A Peierls distortion of the t–J model on the two-leg ladder at n = 1/2

Spin-½ electrons move on an infinite one-dimensional lattice with sites A, B, C and D in each cell, and the operators c are projected so that no site is doubly occupied. Each cell's bonds, with the far end's cell offset in brackets, are of two types:
  α (legs): A–C, B–D, C–A(1), D–B(1), with t = 1, J = 2
  β (rungs): A–B, C–D, with t = 0.7, J = 0.98
Each site has three bonds.

  H = Σ_bonds [−t T_ij + J(S_i·S_j − (1/4) n_i n_j)],

with T_ij = Σ_σ (c†_iσ c_jσ + h.c.), n_i = n_i↑ + n_i↓ and S_i the spin at i. There are n = 1/2 electrons per site, or 2 per cell, and e is the ground-state energy per site. A static distortion multiplies t by 1 + u on A–C and D–B(1), and by 1 − u on B–D and C–A(1), at an elastic cost Ku² per site, with |u| ≤ 1. For which K does the minimum of Φ = e(u) + Ku² provably lie at u ≠ 0, and where?

Bounds on e, Φ and |u| are rounded outwards (lower ones down, upper ones up), and the limits on K down. Gaps come from the printed numbers.

Lower bounds come from Anderson's argument. In a symmetry-averaged state equivalent terms have equal means, so one cell of H − μ Σ n_i has the same mean as any cluster operator h with the same total coefficient for each type of term. That mean is at least the lowest level of h over all particle numbers. All sites are equivalent. At u ≠ 0 only the symmetries that keep the distortion count, so some types split. The coefficients are optimized on the sites A0 B0 C0 D0 B1, and then on A0 B0 C0 D0 A1 B1 C1 D1 A2 B2, there with T_ij and S_i·S_j allowed on further pairs, in 6 s a point. Sites are named by position, so B1 is site B of cell 1. Upper bounds are from matrix-product states of bond dimension up to 56. The gap between the two is given relative to the energy 0.858 that the undistorted trial state gains over uncorrelated sites, filled at random. At u = 0 these have energy −0.156.

At u = 0, with sites numbered from 1 as listed, the coefficients on five sites, at μ = −1.43, round to
  h = −1.32 T_13 − 0.78 T_24 − 1.9 T_45 − 0.5 T_12 − 0.9 T_34 + 1.82 S_1·S_3 + 1.86 S_2·S_4 + 4.32 S_4·S_5 + 0.38 S_1·S_2 + 1.58 S_3·S_4 − 0.65 n_1 n_3 − 0.5 n_2 n_4 − 0.85 n_4 n_5 − 0.06 n_1 n_2 − 0.43 n_3 n_4 + 0.64 n_1 + 0.19 n_2 + 0.94 n_3 + 2.74 n_4 + 1.21 n_5.
With 0, 1, 2, … electrons the lowest levels are about 0.00, −1.06, −1.962, −1.958, −1.954, −1.69. The proved minimum gives e ≥ [−1.9625 − 1.43 × 2]/4 ≥ −1.206.

At u = 0.5, the coefficients on five sites, at μ = −1.46, round to
  h = −0.1 T_13 − 2.9 T_45 − T_24 − 0.56 T_12 − 0.84 T_34 + 0.48 S_1·S_3 + 3.52 S_4·S_5 + 4 S_2·S_4 + 0.95 S_1·S_2 + 1.01 S_3·S_4 + 1.42 n_1 n_3 − 2.42 n_4 n_5 − n_2 n_4 − 0.04 n_1 n_2 − 0.45 n_3 n_4 − 0.86 n_1 + 1.6 n_2 − 0.72 n_3 + 4.14 n_4 + 1.68 n_5.
The levels are about 0.00, −1.21, −2.039, −2.045, −1.87, −1.13. The proved minimum gives e ≥ [−2.0455 − 1.46 × 2]/4 ≥ −1.242. A separate certificate, not shown, has less rounded coefficients, and its own minimum over all particle numbers gives −1.240.

The table's other lower bounds, including all those on 10 sites, come from separate certificates that are not shown. Unless stated otherwise, what follows uses the better lower bound in each row.
u | lower bound, 5 sites | lower bound, 10 sites | upper bound | gap
0 | −1.206 | −1.064 | −1.014 | 5.8%
0.1 | −1.207 | −1.065 | – | –
0.2 | −1.209 | −1.069 | −1.021 | 5.6%
0.3 | −1.216 | −1.077 | −1.032 | 5.2%
0.4 | −1.226 | −1.089 | −1.048 | 4.8%
0.5 | −1.240 | −1.111 | −1.073 | 4.4%
0.6 | −1.258 | −1.142 | −1.106 | 4.2%
0.8 | −1.308 | −1.217 | −1.184 | 3.8%
1 | −1.380 | −1.306 | – | –

The lattice distorts if some trial state has Φ below the lower bound at u = 0:
  u = 0.2: −1.021 is too high
  u = 0.3: −1.032 is too high
  u = 0.4: −1.048 is too high
  u = 0.5: (−1.064 + 1.073)/0.5² proves it for K < 0.036
  u = 0.6: (−1.064 + 1.106)/0.6² proves it for K < 0.116
  u = 0.8: (−1.064 + 1.184)/0.8² proves it for K < 0.187
So u ≠ 0 for every K < 0.187. The bound from five sites would prove nothing. If the trial energy at u = 0 were exact, the limit would be 0.265.

A symmetry reverses u, and e is concave in u since H is linear in it. So between grid points e lies above the chords of the lower bounds. At K = 0.15 the best trial state has Φ ≤ −1.184 + 0.15 × 0.8² ≤ −1.088.
range of u | slope of the chord | Φ is at least | verdict
0 to 0.1 | −0.01 | −1.065 | excluded
0.1 to 0.2 | −0.04 | −1.064 | excluded
0.2 to 0.3 | −0.08 | −1.064 | excluded
0.3 to 0.4 | −0.12 | −1.065 | excluded
0.4 to 0.5 | −0.22 | −1.074 | excluded
0.5 to 0.6 | −0.31 | −1.088 | possible
0.6 to 0.8 | −0.375 | −1.121 | possible
0.8 to 1 | −0.445 | −1.156 | possible
Solving for the crossings, and rounding outwards, leaves 0.6 ≤ |u| ≤ 1.

At K = 0.1, u = 0.8 gives Φ ≤ −1.120, which leaves 0.65 ≤ |u| ≤ 1. At K = 0.3, u = 0 gives Φ ≤ −1.014, which leaves |u| ≤ 0.95. At K = 0.9, u = 0 gives Φ ≤ −1.014, which leaves |u| ≤ 0.26.